Ten impenetrable particles of unequal masses

Point particles of masses 1, 6, 1, 3, 1, 6, 1, 1, 1 and 3 keep that order in a hard box of length 1. H = −Σ(1/mᵢ)∂ᵢ², and ψ vanishes at every contact, so this is a billiard in a 10-simplex. Bound its ground energy E, in units of π².

Bounds are rounded outwards (lower ones down, upper ones up). Percentages come from the printed bounds.

Equal masses m are free fermions with E = 385/m, and adding mass lowers E, so 385/6 ≤ E ≤ 385.

Let s₀, …, s₁₀ be the gaps. Their product φ is positive, and its local energy Hφ/φ, whose minimum is a lower bound (Barta), is 2/(s₀s₁) + 1/(3s₁s₂) + 2/(s₂s₃) + 2/(3s₃s₄) + 2/(s₄s₅) + 1/(3s₅s₆) + 2/(s₆s₇) + 2/(s₇s₈) + 2/(s₈s₉) + 2/(3s₉s₁₀). Apply AM–GM with the weights (8, 1, 7, 2, 7, 1, 7, 5, 6, 4)/48. The resulting monomial is least at s = (8, 9, 8, 9, 9, 8, 8, 12, 11, 10, 4)/96, so π²E ≥ 8×48³/(4⁴·5⁵·6¹⁰·7²¹·8⁴⁰·9²⁷·10¹⁰·11¹¹·12¹⁶)^(1/48), or E ≥ 159.0.

Dropping the kinetic energy of every (k + 1)-th particle turns it into a wall that may stand anywhere. A block between walls costs e/length², and by Hölder the blocks together cost at least (Σ∛e)³. Unequal blocks are triangles and tetrahedra, certified by finite elements. Their e and all cube roots are rounded down.

k | frozen particles | blocks' masses and e | cost
1 | 1, 3, 5, 7, 9 | (6) 1/6; (3) 1/3; (6) 1/6; (1) 1; (3) 1/3 | (0.550 + 0.693 + 0.550 + 1 + 0.693)³ ≥ 42.36
1 | 2, 4, 6, 8, 10 | (1) 1; (1) 1; (1) 1; (1) 1; (1) 1 | (1 + 1 + 1 + 1 + 1)³ ≥ 125.0
2 | 1, 4, 7, 10 | (6, 1) 2.475; (1, 6) 2.475; (1, 1) 5 | (1.352 + 1.352 + 1.709)³ ≥ 85.94
2 | 2, 5, 8 | (1) 1; (1, 3) 3.111; (6, 1) 2.475; (1, 3) 3.111 | (1 + 1.459 + 1.352 + 1.459)³ ≥ 146.3
2 | 3, 6, 9 | (1, 6) 2.475; (3, 1) 3.111; (1, 1) 5; (3) 1/3 | (1.352 + 1.459 + 1.709 + 0.693)³ ≥ 141.6
3 | 1, 5, 9 | (6, 1, 3) 5.925; (6, 1, 1) 8.718; (3) 1/3 | (1.809 + 2.058 + 0.693)³ ≥ 94.81
3 | 2, 6, 10 | (1) 1; (1, 3, 1) 10.83; (1, 1, 1) 14 | (1 + 2.212 + 2.410)³ ≥ 177.6
3 | 3, 7 | (1, 6) 2.475; (3, 1, 6) 5.925; (1, 1, 3) 10.12 | (1.352 + 1.809 + 2.163)³ ≥ 150.9
3 | 4, 8 | (1, 6, 1) 9.806; (1, 6, 1) 9.806; (1, 3) 3.111 | (2.140 + 2.140 + 1.459)³ ≥ 189.0

Each particle moves in k of its k + 1 rows, so E ≥ 42.36 + 125.0 ≥ 167.3, E ≥ (85.94 + 146.3 + 141.6)/2 ≥ 186.9 and E ≥ (94.81 + 177.6 + 150.9 + 189.0)/3 ≥ 204.1. From above, try Πsᵃ, with a power a for each gap.

gap | adjacent Σ1/m | a | Σ(1/m)/(2a − 1) | mean s
s₀ | 1 | 3/2 | 1/2 | 4/44 = 0.091
s₁ | 1 + 1/6 = 7/6 | 3/2 | 7/12 | 4/44 = 0.091
s₂ | 1/6 + 1 = 7/6 | 3/2 | 7/12 | 4/44 = 0.091
s₃ | 1 + 1/3 = 4/3 | 3/2 | 2/3 | 4/44 = 0.091
s₄ | 1/3 + 1 = 4/3 | 3/2 | 2/3 | 4/44 = 0.091
s₅ | 1 + 1/6 = 7/6 | 3/2 | 7/12 | 4/44 = 0.091
s₆ | 1/6 + 1 = 7/6 | 3/2 | 7/12 | 4/44 = 0.091
s₇ | 1 + 1 = 2 | 7/4 | 4/5 | 4.5/44 = 0.102
s₈ | 1 + 1 = 2 | 7/4 | 4/5 | 4.5/44 = 0.102
s₉ | 1 + 1/3 = 4/3 | 3/2 | 2/3 | 4/44 = 0.091
s₁₀ | 1/3 | 1 | 1/3 | 3/44 = 0.068

With Σ(2a + 1) = 44 and the fourth column's sum, Dirichlet's integral gives π²E ≤ 43×42×(203/30)/4. A polynomial factor improves on it:

degree | terms | E ≤ | excess over 204.1 | time
0 | 1 | 309.6 | 52% | 10 ms
1 | 11 | 307.1 | 50% | 9 ms
2 | 66 | 282.0 | 38% | 20 ms
3 | 286 | 274.8 | 35% | 0.2 s

So 204.1 ≤ E ≤ 274.8, where the lower bound is that of k = 3. The last trial state has the mean gaps (0.084, 0.088, 0.089, 0.093, 0.093, 0.090, 0.091, 0.108, 0.109, 0.094, 0.061).